Pairing of 8 active neutrons in the orbits above ⁵⁶Ni: quasi-spin bounds

Above a frozen core, the model keeps four levels (p3/2, f5/2, p1/2, g9/2) at ε = 0, 0.8, 1.1, 3.5 MeV, with room for Ω = 2, 3, 1, 5 time-reversed pairs. All 8 neutrons are paired (seniority 0). With p_j pairs in level j, and S₊ = Σ S_j₊ creating a pair in any state,
H = 1.6 p₂ + 2.2 p₃ + 7 p₄ − G S₊S₋, G = 0.8 MeV.
Bound the lowest energy E in this sector.

Bounds are rounded outwards (lower ones down, upper ones up), and the terms that go into them to the safe side. Gaps come from the printed numbers, unless stated otherwise.

The levels are quasi-spins 1, 3/2, 1/2, 5/2, with S_j₊S_j₋ = p_j(Ω_j − p_j + 1). The Fermi sea p = (2, 2, 0, 0) gives E ≤ 3.2 − 0.8·(2·1 + 2·2) = −1.6. The total quasi-spin is ≤ 11/2, so its Casimir gives S₊S₋ ≤ 4·8 = 32 and E ≥ 3.2 − 0.8·32 = −22.4. The state φ that attains 32 fills each level to 4/11, and has energy (4/11)·42 − 25.6 ≤ −10.32.

Cauchy–Schwarz. With weights w = 0.22, 0.27, 0.16, 0.35 of sum 1, S₊S₋ ≤ Σ S_j₊S_j₋/w_j, so H ≥ Σ f_j(p_j) with convex f_j:
f₁ = −(0.8/0.22) p(3 − p), increments −7.27, 0
f₂ = 1.6 p − (0.8/0.27) p(4 − p), increments −7.29, −1.36, 4.56
f₃ = 2.2 p − (0.8/0.16) p(2 − p), increments −2.80
f₄ = 7 p − (0.8/0.35) p(6 − p), increments −4.43, 0.14, 4.71, 9.29, 13.86
The 4 smallest increments end at −2.80 (next: −1.36) and give p = (1, 1, 1, 1), so E ≥ −7.273 − 7.289 − 2.8 − 4.429 ≥ −21.80.

Pair vibrations (RPA). Close the lowest three levels, with six pairs and energy 7. Let b = S_j₋/√Ω_j above and S_j₊/√Ω_j below. Then b†b is at most the number of excitations and [b, b†] ≤ 1, so Bogoliubov's sum of squares for true bosons, if stable, still bounds H from below. Give the bosons the coupling 0.2, and bound the other 0.6 of G by the Casimir. The modes solve
2/z + 3/(z − 1.6) + 1/(z − 2.2) + 5/(7 − z) = 1/0.2.
At z = 3.116 the left side is at most 0.64185 + 1.97890 + 1.09171 + 1.28734 < 1/0.2, so this chemical potential is stable, and the roots below that are ≤ 0.284, 1.989 and 3.116. Their shifts from the closed levels give the zero-point energy, and the two missing pairs count at the chemical potential, so E ≥ 7 − 2·3.116 − (0.284 − 0) − (1.989 − 1.6) − (3.116 − 2.2) − 0.6·32 ≥ −20.03.

Barta. No off-diagonal element of H is positive, so E is at least the least local energy Hψ/ψ of any ψ > 0. With the amplitude Π x_j^p_j on each placement of the 4 pairs, Hψ/ψ = Σ 2ε_j p_j − G[4 + (Σ p_j/x_j)(Σ (Ω_j − p_j) x_j)]. For x = 1, 0.8, 0.733, 0.463, the five lowest of the 20 fillings p and the highest are
(0, 0, 0, 4): 28 − 0.8·(4 + 8.64·5.596) ≥ −13.88
(0, 3, 1, 0): 7 − 0.8·(4 + 5.115·4.315) ≥ −13.86
(2, 2, 0, 0): 3.2 − 0.8·(4 + 4.5·3.848) ≥ −13.86
(2, 1, 1, 0): 3.8 − 0.8·(4 + 4.615·3.915) ≥ −13.86
(1, 2, 1, 0): 5.4 − 0.8·(4 + 4.865·4.115) ≥ −13.82
(2, 0, 0, 2): 14 − 0.8·(4 + 6.32·4.522) ≥ −12.07
So E ≥ −13.88.

Two-level pieces. Write H as a sum of three pieces, each with one step of the spectrum and a share of G, so that E is at least the sum of their minima. With q pairs above level k, a piece is tridiagonal in q, for two quasi-spins that Perron–Frobenius makes maximal.
k | piece | quasi-spins | q | lowest ≥
1 | 1.6 q − 0.16 S₊S₋ | 1, 9/2 | 2 to 4 | −0.535
2 | 0.6 q − 0.072 S₊S₋ | 5/2, 3 | 0 to 4 | −1.315
3 | 4.8 q − 0.568 S₊S₋ | 3, 5/2 | 0 to 4 | −11.898
Piece 1 has diagonal (0.32, 1.12, 2.56) and off-diagonal −0.16·(√42, √48). Shifted by 0.535, its pivots are 0.855, 0.397, 0.0033 > 0.
Piece 2 has diagonal (−0.576, −0.48, −0.096, 0.576, 1.536) and off-diagonal −0.072·(√48, √90, √96, √60). Shifted by 1.315, its pivots are 0.739, 0.498, 0.283, 0.130, 0.47 > 0.
Piece 3 has diagonal (−6.816, −4.856, −0.624, 5.88, 14.656) and off-diagonal −0.568·(√60, √96, √90, √48). Shifted by 11.898, its pivots are 5.08, 3.23, 1.69, 0.638, 2.3 > 0.
Summing all three, E ≥ −13.75.

The projected BCS state (S₁₊ + 0.82 S₂₊ + 0.76 S₃₊ + 0.44 S₄₊)⁴|0⟩/4! has a squared norm of about 16.9, the t⁴ coefficient of (1 + t)² (1 + 0.6724 t)³ (1 + 0.5776 t) (1 + 0.1936 t)⁵. It has ⟨p⟩ ≈ 1.18, 1.44, 0.437, 0.946 and, from unrounded values, Σ 2ε_j⟨p_j⟩ ≤ 9.88147 and ⟨S₊S₋⟩ ≥ 28.68687, so E ≤ 9.88147 − 0.8·28.68687 ≤ −13.0680. Barta's least and greatest local energies Hψ/ψ for a converged ψ > 0 (20 components, 10 ms) give −13.0733 ≤ E ≤ −13.0732, with ⟨p⟩ ≈ 1.18, 1.43, 0.435, 0.951. That upper bound is a gain of 11.4732 MeV on the sea, of which this projected state misses 0.045%.

The column G = 0.8 gives the gap from each lower bound above to −13.0732, as a share of that gain. The other two use their own gains, and retuned, unrounded bounds.
method | G = 0.2 | G = 0.8 | G = 3.2 | time
Casimir | 515% | 81% | 16% | <1 ms
Cauchy–Schwarz | 179% | 76% | 44% | 30 ms
bosons | 234% | 61% | 13% | 60 ms
Barta | 50% | 7.0% | 0.38% | 10 ms
two-level pieces | 91% | 5.9% | 0.24% | 20 ms